Second-order bounds on the occupation of π₄ in [3]dendralene

[3]Dendralene, C₆H₈, is the planar all-trans zigzag CH₂–CH–C(CH₂)–CH–CH₂, numbered 1 to 5 in that order, with C6 on C3. Its chain bonds lie in the yz plane at ±30° to +y, with the even atoms towards +z, and all its angles are 120°. Its bonds, and their symmetric copies, are C1–C2 = 1.35, C2–C3 = 1.50, C3–C6 = 1.36 and C–H = 1.09 Å. Ĥ is the Coulomb Hamiltonian of 6 π electrons (38 more are frozen) in 6 orbitals: π₁² π₂² π₃² of Hartree–Fock (RHF) in cc-pVDZ, and the 3 virtual π combinations closest to the STO-3G space. Its rounded integrals define a finite-basis problem, not the continuum one. Energies are in Eh, with totals counted from E(RHF) = −231.798 Eh. The Fock levels are π₁ −0.464 (33% on C3), π₂ −0.372, π₃ −0.296 (36% on C6), π₄ 0.195 (34% on C6), π₅ 0.284 and π₆ 0.417 (35% on C3). Percentages are uncertified weights of orbitals on atoms and, below, of vectors in excitations i → a of the RHF determinant (only the largest are listed).

ψ is the lowest of 95 ¹A₁ states (in C₂v), and A is the occupation of π₄, the number of electrons in that orbital. Operators are projected on these states. Enclose ⟨A⟩ in ψ with a width quadratic in the error of the trial states φ: the normalized Møller–Plesset wavefunctions through a given order. A sharp floor under the second level may be used. Bounds are rounded outwards. Widths are taken from the printed bounds; other table entries, intermediate steps and diagnostics use unrounded values.

As exceptions, shares of the width and ratios quoted in the text come from the printed numbers. The bound s on the sine of φ's angle to ψ is rounded up.

The one-electron matrix of A has the rounded eigenvalues 0 (×5), 1. Filling the unrounded ones from either end with 3 pairs gives A₋ = 0 ≤ A ≤ A₊ = 2. The second ¹A₁ level (29% π₃² → π₄²), rounded down, is β = 0.253. A verified Cholesky factorization of Ĥ − β plus a rank-one term proves that only ψ lies below it (this step needs the whole matrix, and is not timed below). Let E and a be the means in φ, r = (Ĥ − E)φ, σ = ‖r‖ and f = (A − a)φ. By Temple and Eckart, the sine of φ's angle to ψ is at most s = σ/√(σ² + (β − E)²).

For x ⊥ φ, subtracting [Ĥ, |x⟩⟨φ| − |φ⟩⟨x|] from A leaves ⟨A⟩ unchanged since ψ is an eigenstate (the hypervirial theorem). In φ, the mean becomes a′ = a − 2⟨r, x⟩ and the spread ρ = ‖f − Kx‖, where K is Ĥ − E projected off φ. Splitting ψ along and across φ then puts ⟨A⟩ between a′ ∓ 2sρ + s²(A∓ − a′ ∓ 2σ‖x‖), and solving Kx ≈ f removes the term linear in s.

Order 4 has E = −0.0795 and σ = 0.01890, so s = 0.01890/√(0.01890² + 0.3325²) ≈ 0.0568. It has a = 0.09339, ‖f‖ = 0.3689 and ⟨r, f⟩ = −0.00264. On f, K has mean 0.63551 and root mean square 0.65999, so the best multiple is x = (0.63551/0.65999²) f = 1.46 f, with ρ = 0.3689×√(1 − (0.63551/0.65999)²) ≈ 0.0995. With x minimizing ρ among m vectors f, Kf, …:
m | ms | ρ | ‖x‖ | a′ | 2sρ | lower | upper
0 | – | 0.369 | 0 | 0.09339 | 0.0419 | 0.051 | 0.142
1 | 0.7 | 0.0995 | 0.538 | 0.10109 | 0.0113 | 0.089 | 0.119
2 | 2 | 0.0443 | 0.612 | 0.10330 | 0.00503 | 0.097 | 0.115
4 | 4 | 0.0126 | 0.649 | 0.10367 | 0.00143 | 0.1018 | 0.1113
8 | 6 | 0.000306 | 0.656 | 0.10379 | 3.47×10⁻⁵ | 0.1033 | 0.1101
16 | 9 | 5.21×10⁻⁷ | 0.656 | 0.10379 | 5.91×10⁻⁸ | 0.1033 | 0.1100

At m = 8 the bounds are 0.10379 − 3.47×10⁻⁵ − 0.00322×(0.104 + 0.025) and 0.10379 + 3.47×10⁻⁵ + 0.00322×(1.896 + 0.025). The two terms in ρ are then 1.0% of the width, against 92% at m = 0. The last x is 58% π₃² → π₄², 12% π₂ π₃ → π₄ π₅ and 7.1% π₁ π₃ → π₄ π₆, and its largest contributions to a′ − a are 0.0025 (π₃² → π₄²), 0.0014 (π₂ π₃ → π₄ π₅) and 0.0010 (π₂² π₃² → π₄² π₅²).

Diagonalization gives 0.104401, from which these errors are counted. Each row uses the first m within 15% of its best width, and the last column divides its width by 0.104, the distance from RHF's 0 to the uncertified true 0.104 (A₋ or A₊ marks a bound no better than that):
φ | dimension | σ | s | error of a | of the last a′ | width at m = 0 | m used | lower | upper | relative width
RHF | 1 | 0.240 | 0.689 | −0.10 | −0.10 | 0.95 | 0 | A₋ | 0.95 | 9.1
order 1 | 31 | 0.112 | 0.335 | −0.076 | −0.026 | 0.39 | 4 | 0.05 | 0.31 | 2.5
order 2 | 89 | 0.0602 | 0.181 | −0.044 | −0.0075 | 0.24 | 4 | 0.087 | 0.166 | 0.76
order 3 | 95 | 0.0339 | 0.102 | −0.023 | −0.0022 | 0.17 | 8 | 0.100 | 0.123 | 0.22
order 4 | 95 | 0.0189 | 0.0568 | −0.011 | −0.00061 | 0.091 | 8 | 0.1033 | 0.1101 | 0.065
order 6 | 95 | 0.00538 | 0.0162 | −0.0021 | −4.5×10⁻⁵ | 0.027 | 8 | 0.10431 | 0.10487 | 0.0054
order 8 | 95 | 0.00139 | 0.00417 | −0.00026 | −3.6×10⁻⁶ | 0.0067 | 8 | 0.104393 | 0.104433 | 0.00038

For RHF the commutator gains less than 15%. From order 1 to order 8, s falls 80-fold, the plain width 58-fold and the corrected one 6500-fold. The largest changes of occupation from RHF are π₁ −0.054, π₂ −0.072, π₃ −0.100, π₄ +0.104 and π₅ +0.073 (uncertified).

Changing C1–C2 from 1.35 Å, with new orbitals, order 8 gives:
C1–C2 | RHF | range | s | m | ρ | a′ | lower | upper
1.20 Å | 0 | [0, 2] | 0.0024 | 16 | 4.8×10⁻⁷ | 0.085491 | 0.085490 | 0.085503
1.50 Å | 0 | [0, 2] | 0.0074 | 16 | 8.1×10⁻⁷ | 0.13620 | 0.13619 | 0.13630
1.60 Å | 0 | [0, 2] | 0.011 | 16 | 3.0×10⁻⁶ | 0.16482 | 0.16479 | 0.16503

So ⟨A⟩ rises at each step from 1.20 Å to 1.60 Å.